Ground-state bootstrap of a soft mode with three components

On the whole of ℝ³, with ħ = 1, H = ½(p_x² + p_y² + p_z²) + V and
  V = −0.5(x² + y² + z²) + 0.25(x² + y² + z²)² + 0.25(x²y² + x²z² + y²z²) + 0.25(x² + y² + z²)³ + 0.25(xy + yz + xz) + xy.
Bound the ground energy E₀ on both sides.

Bounds, including derived ones, are rounded outwards (lower ones down, upper ones up). Widths, growth factors and percentages come from the printed numbers, and keep two significant digits.

Expanded, V = 0.25x⁶ + 0.75x⁴y² + 0.75x⁴z² + 0.75x²y⁴ + 1.5x²y²z² + 0.75x²z⁴ + 0.25y⁶ + 0.75y⁴z² + 0.75y²z⁴ + 0.25z⁶ + 0.25x⁴ + 0.75x²y² + 0.75x²z² + 0.25y⁴ + 0.75y²z² + 0.25z⁴ − 0.5x² + 1.25xy + 0.25xz − 0.5y² + 0.25yz − 0.5z². The ground state is invariant under (x, y, z) → (−x, −y, −z) and (x, y) → (y, x). The partial derivatives of V are
  V_x = 1.5x⁵ + 3x³y² + 3x³z² + 1.5xy⁴ + 3xy²z² + 1.5xz⁴ + x³ + 1.5xy² + 1.5xz² − x + 1.25y + 0.25z
  V_y = 1.5x⁴y + 3x²y³ + 3x²yz² + 1.5y⁵ + 3y³z² + 1.5yz⁴ + 1.5x²y + y³ + 1.5yz² + 1.25x − y + 0.25z
  V_z = 1.5x⁴z + 3x²y²z + 3x²z³ + 1.5y⁴z + 3y²z³ + 1.5z⁵ + 1.5x²z + 1.5y²z + z³ + 0.25x + 0.25y − z
Stationarity, ⟨[H, O]⟩ = 0, gives
  O = xp_x: ⟨p_x²⟩ = 1.5⟨x⁶⟩ + 3⟨x⁴y²⟩ + 3⟨x⁴z²⟩ + 1.5⟨x²y⁴⟩ + 3⟨x²y²z²⟩ + 1.5⟨x²z⁴⟩ + ⟨x⁴⟩ + 1.5⟨x²y²⟩ + 1.5⟨x²z²⟩ − ⟨x²⟩ + 1.25⟨xy⟩ + 0.25⟨xz⟩
  O = zp_z: ⟨p_z²⟩ = 1.5⟨x⁴z²⟩ + 3⟨x²y²z²⟩ + 3⟨x²z⁴⟩ + 1.5⟨y⁴z²⟩ + 3⟨y²z⁴⟩ + 1.5⟨z⁶⟩ + 1.5⟨x²z²⟩ + 1.5⟨y²z²⟩ + ⟨z⁴⟩ + 0.25⟨xz⟩ + 0.25⟨yz⟩ − ⟨z²⟩
  O = xp_z − zp_x: 0.5⟨x³z⟩ − 0.5⟨xz³⟩ + 0.25⟨x²⟩ + 0.25⟨xy⟩ − 1.25⟨yz⟩ − 0.25⟨z²⟩ = 0
  O = yp_z − zp_y: 0.5⟨y³z⟩ − 0.5⟨yz³⟩ + 0.25⟨xy⟩ − 1.25⟨xz⟩ + 0.25⟨y²⟩ − 0.25⟨z²⟩ = 0
So E₀ = ⟨ε⟩, with ε = x⁶ + 3x⁴y² + 3x⁴z² + 3x²y⁴ + 6x²y²z² + 3x²z⁴ + y⁶ + 3y⁴z² + 3y²z⁴ + z⁶ + 0.75x⁴ + 2.25x²y² + 2.25x²z² + 0.75y⁴ + 2.25y²z² + 0.75z⁴ − x² + 2.5xy + 0.5xz − y² + 0.5yz − z².

Every state has ⟨O†O⟩ ≥ 0, and the ground state also has ⟨O†[H, O]⟩ ≥ 0, as O cannot lower its energy.

Give weight 1 to x, y and z and weight 3 to each momentum. Both conditions, for all O up to a total weight, and stationarity, for products of two such O, form a semidefinite program in the moments. Its least and greatest ⟨H⟩ bound E₀, and its duals are checked exactly. The width between the bounds is relative to the zero-point energy, E₀ − min V ≈ 2.27.

constraints | free moments | lower | upper | width | seconds
⟨V⟩ with position moments only | 29 | −0.5777 | none | — | 0.03
weight 3, without ⟨O†[H, O]⟩ ≥ 0 | 28 | 1.656 | none | — | 0.04
weight 3 (23 operators) | 37 | 1.656 | 2.22 | 0.25 | 0.08
weight 4 (47 operators) | 88 | 1.677 | 1.6982 | 0.0093 | 0.5
weight 5 (86 operators) | 165 | 1.69313 | 1.69384 | 3.1×10⁻⁴ | 3
weight 6 (150 operators) | 269 | 1.693500 | 1.6935194 | 8.5×10⁻⁶ | 27

Trial states give E₀ ≤ 1.761 (Hartree product) and E₀ ≤ 1.693512 (24 oscillator states a variable). The bootstrap's upper bound passes the first at weight 4.

With constraints left out at weight 4, each bound's distance from the opposite end of the best interval, [1.693500, 1.693512], grows by the factor in brackets:

restriction | lower | upper
no O above weight 3 mixes variables | 1.656 (×2.3) | 2.21 (×110)
no O above weight 3 mixes three variables | 1.677 (×1.0) | 1.705 (×2.4)
⟨O†O⟩ only without momenta | 0.07 (×98) | 2.49 (×170)
⟨O†[H, O]⟩ ≥ 0 only to weight 3, stationarity kept | 1.664 (×1.8) | 1.6982 (×1.0)
no O of weight 4 acts on z | 1.658 (×2.2) | 2.21 (×110)

The same constraints bound other means. The further columns are uncertified.

mean of | certified at weight 4 | a loose optimum at weight 3, without ⟨O†[H, O]⟩ ≥ 0 | Hartree product state
x² | [0.2753, 0.2844] | 0.28 | 0.27
z² | [0.2658, 0.2759] | 0.27 | 0.27
xy | [−0.0465, −0.0384] | −0.035 | 0 within 10⁻⁴
yz | [−0.0083, −0.0048] | −0.0062 | 0 within 10⁻⁴
x⁴ | [0.209, 0.222] | 0.23 | 0.19
p_x² | [0.940, 0.957] | 0.92 | 0.96

The covariance of x and y is in [−0.0465, −0.0384], so they are anticorrelated. The variance of x is at least 0.275, so the dipole sum rule makes its polarizability at least 4 × 0.275² ≥ 0.302. A Gaussian with variances 0.25, 0.25 and 0.25 gives E₀ ≤ 1.817, above the best upper bound by 5.4% of the zero-point energy.